Sums of squares for a spin-½ chain with XXZ, XZZ, ZXX and YY terms

Each site n ∈ ℤ has a spin ½, with Pauli matrices Xₙ, Yₙ, Zₙ, and

H = Σₙ [−XₙXₙ₊₁Zₙ₊₂ − XₙZₙ₊₁Zₙ₊₂ + 1.5 ZₙXₙ₊₁Xₙ₊₂ + YₙYₙ₊₁].

Bound the ground-state energy per site, e, by writing H as a constant plus squares.

Bounds are rounded outwards (lower ones down, upper ones up), but values after ≈ are rounded to the nearest. Gaps come from the printed numbers.

Term by term, e ≥ −4.5. Anticommuting terms do better, with a term shared among its translates where that helps: (−X₁X₂Z₃ − X₁Z₂Z₃ + Y₃Y₄)² = 3 and (0.5Z₁X₂X₃ + 0.5Z₂X₃X₄ + 0.5Z₃X₄X₅)² = 0.75, so e ≥ −√3 − √0.75 ≥ −2.599.

A square A†A has a nonnegative mean, and a Pauli string's lies in [−1, 1]. Write ≃ for equality once summed over translates.
A = 11 + 4Y₃Y₄ − 5X₁Z₂Z₃ + 6Z₁X₂X₃ + 6Z₂X₃X₄ has A†A = 234 + 88Y₃Y₄ − 110X₁Z₂Z₃ + 132Z₁X₂X₃ + 132Z₂X₃X₄ − 48Z₂Z₃Z₄ ≃ 234 + 88Y₁Y₂ − 110X₁Z₂Z₃ + 264Z₁X₂X₃ − 48Z₁Z₂Z₃.
B = 7 + 4Y₃Y₄ − 4X₁X₂Z₃ − 3X₁Z₂Z₃ − 4X₃X₄Z₅ has B†B = 106 + 56Y₃Y₄ − 56X₁X₂Z₃ − 42X₁Z₂Z₃ − 56X₃X₄Z₅ + 32Z₃Z₄Z₅ ≃ 106 + 56Y₁Y₂ − 112X₁X₂Z₃ − 42X₁Z₂Z₃ + 32Z₁Z₂Z₃.
The summand of H is then ≃ (1/176) A†A + (1/112) B†B − 701/308 − (1/77) Z₁Z₂Z₃, so e ≥ −701/308 − 1/77 = −705/308 ≈ −2.2890.

A better choice:
C = 8 + 3iY₃ + 2Y₂Y₃ + 2Y₃Y₄ − 4X₁X₂Z₃ − 3X₁Z₂Z₃ − 4X₃X₄Z₅ − 3X₃Z₄Z₅ has C†C = 131 + 32Y₂Y₃ + 32Y₃Y₄ + 8Y₂Y₄ − 12X₁X₂X₃ − 64X₁X₂Z₃ − 34X₁Z₂X₃ − 48X₁Z₂Z₃ − 64X₃X₄Z₅ − 48X₃Z₄Z₅ + 12Z₃X₄Z₅ + 34Z₃Z₄Z₅ ≃ 131 + 64Y₁Y₂ + 8Y₁Y₃ − 12X₁X₂X₃ − 128X₁X₂Z₃ − 34X₁Z₂X₃ − 96X₁Z₂Z₃ + 12Z₁X₂Z₃ + 34Z₁Z₂Z₃.
D = 11 + 3Y₂Y₃ + 3Y₃Y₄ + 4Z₁X₂X₃ − 3X₂Z₃Z₄ + 5Z₂X₃X₄ − X₃Z₄Z₅ + 5Z₃X₄X₅ has D†D = 215 + 66Y₂Y₃ + 66Y₃Y₄ + 18Y₂Y₄ + 88Z₁X₂X₃ − 24Z₁Z₂Z₃ + 18X₂X₃X₄ + 30X₂Z₃X₄ − 66X₂Z₃Z₄ + 110Z₂X₃X₄ − 18Z₂X₃Z₄ − 30Z₂Z₃Z₄ + 30X₃Z₄X₅ − 22X₃Z₄Z₅ + 110Z₃X₄X₅ − 6Z₃X₄Z₅ − 8Z₁X₂Z₄Z₅ ≃ 215 + 132Y₁Y₂ + 18Y₁Y₃ + 18X₁X₂X₃ + 60X₁Z₂X₃ − 88X₁Z₂Z₃ + 308Z₁X₂X₃ − 24Z₁X₂Z₃ − 54Z₁Z₂Z₃ − 8Z₁X₂Z₄Z₅.
E = 5 − iY₃ − 5Y₁Y₃ − 4X₁X₂Z₃ + 7Z₁X₂X₃ + 2X₃Z₄Z₅ + 2Z₃X₄X₅ has E†E = 124 − 106Y₁Y₃ + 8X₁X₂X₃ − 110X₁X₂Z₃ + 110Z₁X₂X₃ + 14Z₁X₂Z₃ − 4X₃X₄X₅ + 20X₃Z₄Z₅ + 20Z₃X₄X₅ + 4Z₃Z₄Z₅ − 16X₁X₂X₄X₅ + 28Z₁X₂Z₄Z₅ ≃ 124 − 106Y₁Y₃ + 4X₁X₂X₃ − 110X₁X₂Z₃ + 20X₁Z₂Z₃ + 130Z₁X₂X₃ + 14Z₁X₂Z₃ + 4Z₁Z₂Z₃ − 16X₁X₂X₄X₅ + 28Z₁X₂Z₄Z₅.
The summand of H is then ≃ 0.0067 C†C + 0.00432 D†D + 0.0012 E†E − 1.9553 + 0.00096 Y₁Y₂ − 0.00416 Y₁Y₃ − 0.00216 X₁X₂X₃ − 0.0104 X₁X₂Z₃ − 0.0314 X₁Z₂X₃ − 0.00064 X₁Z₂Z₃ + 0.01344 Z₁X₂X₃ + 0.00648 Z₁X₂Z₃ + 0.00068 Z₁Z₂Z₃ + 0.0192 X₁X₂X₄X₅ + 0.00096 Z₁X₂Z₄Z₅, so e ≥ −2.04578, after subtracting the sizes of the leftover strings.

Matrix-product states of bond dimension χ give e ≤ −1.461 (χ = 2), −1.523 (χ = 4), −1.537 (χ = 8), −1.542 (χ = 16) and −1.544 (χ = 32). From its unrounded means, the best has ⟨C†C⟩ = 31.2, ⟨D†D⟩ = 39.3 and ⟨E†E⟩ = 38.7. With their weights these contribute 0.209 + 0.170 + 0.046 = 0.425 to its excess of about 0.502 over −2.04578, and the leftover strings the rest. The best product state found has −1.133, which puts the correlation energy at about 0.411. Gaps to −1.544 below are fractions of that.

A semidefinite program finds the best squares built from all strings, of limited length, in a window of sites, with leftover terms of H bounded by their size:

most factors | most sites spanned | window | strings | e ≥ | gap | time
1 | 1 | 4 | 13 | −4.5 | 719% | 0.01 s
1 | 1 | 12 | 37 | −4.5 | 719% | 0.01 s
2 | 2 | 4 | 40 | −2.448 | 220% | 0.02 s
2 | 2 | 10 | 112 | −2.405 | 209% | 0.04 s
2 | 3 | 6 | 100 | −1.957 | 100% | 0.04 s
3 | 3 | 4 | 112 | −1.983 | 107% | 0.03 s
3 | 3 | 6 | 208 | −1.722 | 43% | 0.1 s
2 | 3 | 10 | 184 | −1.948 | 98% | 0.1 s
3 | 3 | 8 | 304 | −1.706 | 39% | 0.6 s
3 | 3 | 12 | 496 | −1.700 | 38% | 4 s
3 | 4 | 6 | 397 | −1.685 | 34% | 0.6 s
4 | 4 | 6 | 640 | −1.679 | 33% | 2 s

So −1.679 ≤ e ≤ −1.544. The lower bound comes from the row (4, 4, 6), by a separate certificate that is not printed.

uncertified mean | best row's optimum | trial state
XₙXₙ₊₁Zₙ₊₂ | 0.483 | 0.404
XₙZₙ₊₁Zₙ₊₂ | 0.346 | 0.336
ZₙXₙ₊₁Xₙ₊₂ | −0.468 | −0.395
YₙYₙ₊₁ | −0.147 | −0.212
YₙYₙ₊₂ | −0.159 | −0.080
XₙXₙ₊₁Xₙ₊₂ | 0.161 | 0.181
XₙZₙ₊₁Xₙ₊₂ | −0.052 | −0.038
ZₙXₙ₊₁Zₙ₊₂ | −0.161 | −0.176
ZₙZₙ₊₁Zₙ₊₂ | 0.052 | 0.039